Forces and potentials from energy bounds for ¹Σ⁺, ³Σ⁺ and ³Π in Li₂He⁶⁺ (line, R = 0.6 bohr)

Two electrons move in the continuum around fixed nuclei: Li(1), Li(2) and He lie on a line in that order, with spacing R, where R = 0.6. In atomic units Ĥ = h₁ + h₂ + 1/r₁₂, with h = −∇²/2 − 3/r_Li(1) − 3/r_Li(2) − 2/r_He. Energies omit the nuclear repulsion, 6/0.6 + 9/0.6 + 6/1.2 = 30. The point group is C∞v, of whose rotations about the z axis only multiples of 45° are used to sort the states. In each of the sectors ¹Σ⁺ (totally symmetric), ³Σ⁺ and ³Π (transforming like x), the levels are E₀ ≤ E₁ ≤ …, with each multiplet counted once. What does an enclosure of E₀ prove about the exact state?

Bounds are rounded outwards (lower ones and ρ down, upper ones up), and the factor 2λ + 2c − s is rounded up. Relative widths come from the printed numbers.

Certified lower bounds on the levels of h include −12.971 (1σ), −8.902 (2σ), −5.833 (1π), −5.592 (3σ), −4.249 (4σ), −3.597 (2π) and −2.898 (3π). Their sums bound the levels of Ĥ, as the repulsion is positive. Bazley's projection, 1/r₁₂ ≥ (Q r₁₂ Q)⁻¹ with Q spanned by the pairs of 43 orbitals, restores part of it:

sector | some low configurations without repulsion | Bazley's E₀ ≥ | Bazley's E₁ ≥
¹Σ⁺ | (1σ)² −25.942, 1σ 2σ −21.873, 1σ 3σ −18.563 | −24.069 | −20.106
³Σ⁺ | 1σ 2σ −21.873, 1σ 3σ −18.563, 1σ 4σ −17.220 | −20.703 | −17.561
³Π | 1σ 1π −18.804, 1σ 2π −16.568, 1σ 3π −15.869 | −17.731 | −15.786

A normalized ψ of K correlated Gaussians has λ = ⟨Ĥ⟩ and r = (Ĥ − λ)ψ. Even with half its kinetic energy, h is certified to stay above −18.1. So with T the electrons' kinetic energy and any s > 0, Ĥ + c ≥ (T + s)/2 for c = 36.2 + s/2. Given ρ ≤ E₁ and μ ≥ ⟨r|(Ĥ + c)⁻¹|r⟩, the weighted Temple inequality bounds λ − E₀ by ε = μ(ρ + c)/(ρ − λ). Where Bazley's bound on E₀ is closer, ε is the distance to that. The part χ of ψ orthogonal to the exact state lies above ρ and has ⟨χ|Ĥ − E₀|χ⟩ ≤ ε, so ‖χ‖² ≤ b = ε/(ρ − λ) and ⟨χ|T|χ⟩ ≤ τ = 2ε + (2λ + 2c − s)b. By hydrogen's inequality ⟨χ|1/r|χ⟩ ≤ ‖χ‖‖∇χ‖, its 1/r₁₂ is at most √(bτ), and its Σ1/r over both electrons twice that. For an operator A ≥ 0, √⟨A⟩ obeys the triangle inequality, so the exact mean lies between the two values (√⟨ψ|A|ψ⟩ ± √⟨χ|A|χ⟩)², once the larger is divided by 1 − b. Each step is rounded outwards, with μ covering the rounding of λ, and each ± has one more unit in its last digit for the rounding of the root before it.

¹Σ⁺ has ρ = −20.106, s = 5 and c = 38.7. Some smaller bases give:

K | λ | μ | ε | b | τ | √(T in ψ) ± √τ | exact T
32 | −23.9515 | 0.0121 | 0.0586 | 0.0153 | 0.493 | 3.297 ± 0.704 | [6.7, 16.3]
64 | −23.95554 | 0.00139 | 0.00672 | 0.00175 | 0.0563 | 3.297 ± 0.239 | [9.3, 12.6]
128 | −23.956000 | 0.000117 | 0.000566 | 0.000148 | 0.00476 | 3.2976 ± 0.0691 | [10.42, 11.34]

At K = 256 (28 s), λ = −23.9560369 and μ = 1.25×10⁻⁵. Rounding up, ε = 0.0000604, b = 0.0000604/3.8500369 = 1.57×10⁻⁵, τ = 2·0.0000604 + 24.49·1.57×10⁻⁵ = 0.000506 and √(bτ) = 8.92×10⁻⁵.

A | mean in ψ | its root ± √(bound in χ) | exact mean | relative width
T | 10.87396 | 3.2976 ± 0.0226 | [10.72, 11.03] | 2.9%
1/r₁₂ | 1.874822 | 1.36924 ± 0.00946 | [1.849, 1.901] | 2.8%
Σ1/r_Li(1) | 4.43701 | 2.1064 ± 0.0135 | [4.38, 4.50] | 2.7%
Σ1/r_Li(2) | 5.84942 | 2.4186 ± 0.0135 | [5.78, 5.92] | 2.4%
Σ1/r_He | 2.92276 | 1.7096 ± 0.0135 | [2.876, 2.970] | 3.2%

³Σ⁺ has ρ = −17.561, s = 10 and c = 41.2. Some smaller bases give:

K | λ | μ | ε | b | τ | √(T in ψ) ± √τ | exact T
32 | −20.676 | 0.0143 | 0.027 | 0.00867 | 0.324 | 3.518 ± 0.571 | [8.6, 16.9]
64 | −20.6819 | 0.00164 | 0.0125 | 0.00401 | 0.150 | 3.518 ± 0.389 | [9.7, 15.4]
128 | −20.68259 | 0.000142 | 0.00108 | 0.000346 | 0.0129 | 3.518 ± 0.115 | [11.5, 13.3]

At K = 256 (28 s), λ = −20.682637 and μ = 1.41×10⁻⁵. Rounding up, ε = 0.000107, b = 0.000107/3.121637 = 3.43×10⁻⁵, τ = 2·0.000107 + 31.04·3.43×10⁻⁵ = 0.00128 and √(bτ) = 0.000210.

A | mean in ψ | its root ± √(bound in χ) | exact mean | relative width
T | 12.37766 | 3.5182 ± 0.0359 | [12.12, 12.64] | 4.2%
1/r₁₂ | 1.15879 | 1.0765 ± 0.0146 | [1.127, 1.191] | 5.5%
Σ1/r_Li(1) | 4.49541 | 2.1202 ± 0.0206 | [4.40, 4.59] | 4.2%
Σ1/r_Li(2) | 4.72447 | 2.1736 ± 0.0206 | [4.63, 4.82] | 4.0%
Σ1/r_He | 3.27973 | 1.8110 ± 0.0206 | [3.20, 3.36] | 4.9%

³Π has ρ = −15.786, s = 10 and c = 41.2 (its Gaussians also reach ³Φ, which Bazley's bound puts above −14.521). Some smaller bases give:

K | λ | μ | ε | b | τ | √(T in ψ) ± √τ | exact T
32 | −17.7105 | 0.00612 | 0.0205 | 0.0107 | 0.437 | 3.021 ± 0.663 | [5.5, 13.8]
64 | −17.7127 | 0.00122 | 0.0161 | 0.00836 | 0.342 | 3.022 ± 0.586 | [5.9, 13.2]
128 | −17.71319 | 0.000218 | 0.00288 | 0.00150 | 0.0613 | 3.022 ± 0.249 | [7.6, 10.8]

At K = 256 (51 s), λ = −17.713260 and μ = 5.16×10⁻⁵. Rounding up, ε = 0.000681, b = 0.000681/1.927260 = 0.000354, τ = 2·0.000681 + 36.98·0.000354 = 0.0145 and √(bτ) = 0.00227.

A | mean in ψ | its root ± √(bound in χ) | exact mean | relative width
T | 9.1309 | 3.022 ± 0.122 | [8.4, 9.9] | 16%
1/r₁₂ | 1.05024 | 1.0248 ± 0.0478 | [0.95, 1.16] | 20%
Σ1/r_Li(1) | 3.35595 | 1.8319 ± 0.0675 | [3.11, 3.61] | 15%
Σ1/r_Li(2) | 4.30587 | 2.0751 ± 0.0675 | [4.03, 4.60] | 13%
Σ1/r_He | 2.45446 | 1.5667 ± 0.0675 | [2.24, 2.68] | 18%

The total energy E is E₀ ∈ [λ − ε, λ] plus the centres' own 30. The virial theorem gives the force on a uniform stretch, −R dE/dR = E + ⟨T⟩:

state | E | E + ⟨T⟩ | dE/dR | the frame tends to
¹Σ⁺ | [6.0439, 6.0440] | [16.7639, 17.0740] | [−28.46, −27.93] | expand
³Σ⁺ | [9.3172, 9.3174] | [21.4372, 21.9574] | [−36.60, −35.72] | expand
³Π | [12.2860, 12.2868] | [20.6860, 22.1868] | [−37.0, −34.4] | expand

The exact means are ordered (with overlapping ones in braces) as follows.
T: ³Π < ¹Σ⁺ < ³Σ⁺
1/r₁₂: {³Π, ³Σ⁺} < ¹Σ⁺
Σ1/r_Li(1): ³Π < {¹Σ⁺, ³Σ⁺}
Σ1/r_Li(2): ³Π < ³Σ⁺ < ¹Σ⁺
Σ1/r_He: ³Π < ¹Σ⁺ < ³Σ⁺